How much frustration a ferromagnet on a bond-depleted square lattice survives, J = (J₁, −0.5, −1, −0.5)

Spins 1/2 sit on an infinite square lattice with 2/9 of its bonds removed. Its 2D cell has nine sites (A, B1 to B4, C1 to C4), and C4(0,1) is C4 shifted by (0,1) cells. Each cell's 14 bonds form four symmetry classes:
class 1, J₁ > 0: B1–B2, B1–B4, B2–B3, B3–B4 (making squares)
class 2, J₂ = −0.5: C1–C4, C2–C3 (making dimers)
class 3, J₃ = −1: B1–C4(0,1), B2–C3, B3–C1, B4–C2(−1,0) (making dimers)
class 4, J₄ = −0.5: A–C1, A–C2, A–C3(0,−1), A–C4(1,0) (making four-arm stars)
H = Σ J Sᵢ·Sⱼ counts each bond once, with ħ = 1. Bound J₁*, the largest J₁ at which the fully polarized state is a ground state.

Bounds are rounded outwards (lower ones down, upper ones up), and a tiny safety margin can shift even round values. Gaps come from the printed bounds.

Let p₁, p₂, p₃, p₄ average the singlet projector Π = 1/4 − S·S by class. A cell's energy exceeds the polarized state's by −4J₁p₁ + p₂ + 4p₃ + 2p₄. Three spins obey aΠ₁₂ + bΠ₂₃ ≥ Π₁₃/(1/a + 1/b) for a, b > 0, like conductances in series. The path B1–C4(0,1)–C1(0,1)–A(0,1)–C3–B2 spans a class-1 bond. Sharing each ferromagnetic coupling among that path's symmetry copies gives 1/4 to its one class-2 bond, 1/2 to each of its two class-3 bonds and 1/4 to each of its two class-4 bonds. So J₁* ≥ 1/(4 + 2 × 2 + 2 × 4) = 1/16.

To test a magnon, tilt the spins by small angles proportional to u = 3, −6, −1, 6, 1, 5, 1, −1, 5 on A, B1, B2, B3, B4, C1, C2, C3, C4, changing sign with each step along the second axis. A bond's Π is then proportional to (Δu)², and by class Σ(Δu)² is 2 × 5² + 2 × 7² = 148, 4, 2 × 1² = 2 and 4 × 2² = 16. So J₁* ≤ (0.5 × 4 + 2 + 0.5 × 16)/148 = 3/37 < 0.082.

This optimized state lies below the polarized one for J₁ over its entry, by interval arithmetic.
state | J₁* ≤
one magnon, with Bloch phases (13°, 122°) per cell | 0.081
A search for compact bound states of two, three or four magnons found none that beats one magnon.

Spread the coefficients of −4J₁p₁ + p₂ + 4p₃ + 2p₄ over a cluster to make an operator W, perhaps with added terms whose weights cancel over equivalent places. If W ≥ 0, then summing its symmetry copies shows that no state lies below the polarized one, so J₁* ≥ J₁. Here are two of 35 clusters tried with tuned weights, each the best trade-off of bound and simplicity in its size range:
I, a hexagon: A, C1, B3, B2, C3, C2
II, a class-2 bond with its four neighbours and four further sites: C1, C4, B3, B1(0,−1), A, A(−1,0), B4, B2(0,−1), C2(−1,0), C3(0,−1)
The table has the best J₁ at which a search by Newton's method certified each, to 0.001, with the number of free weights in brackets.
cluster | sites | equal weights | tuned weights | added pair terms | added four-site terms | gap relative to 0.081 | seconds
I | 6 | 0.062 | 0.062 (2) | none free | none free | 23% | 0.2
II | 10 | 0.062 | 0.062 (2) | 0.079 (3) | none free | 2.5% | 0.3

At J₁ = 0.062, number the sites of I from 1 to 6 and share out these weights evenly:
Π, class 1, total −0.248: −0.248 over 3–4
Π, class 2, total 1: 1 over 5–6
Π, class 3, total 4: 2 over 2–3; 2 over 4–5
Π, class 4, total 2: 1 over 1–2; 1 over 1–6
Interval Cholesky factorization proves W ≥ 0.0012 outside the polarized multiplet, where it vanishes, so J₁* ≥ 0.062.

The best lower bound is the table's entry for II with added pair terms, whose certificate isn't printed. So 0.079 ≤ J₁* ≤ 0.081. The two sides are only 0.002 apart.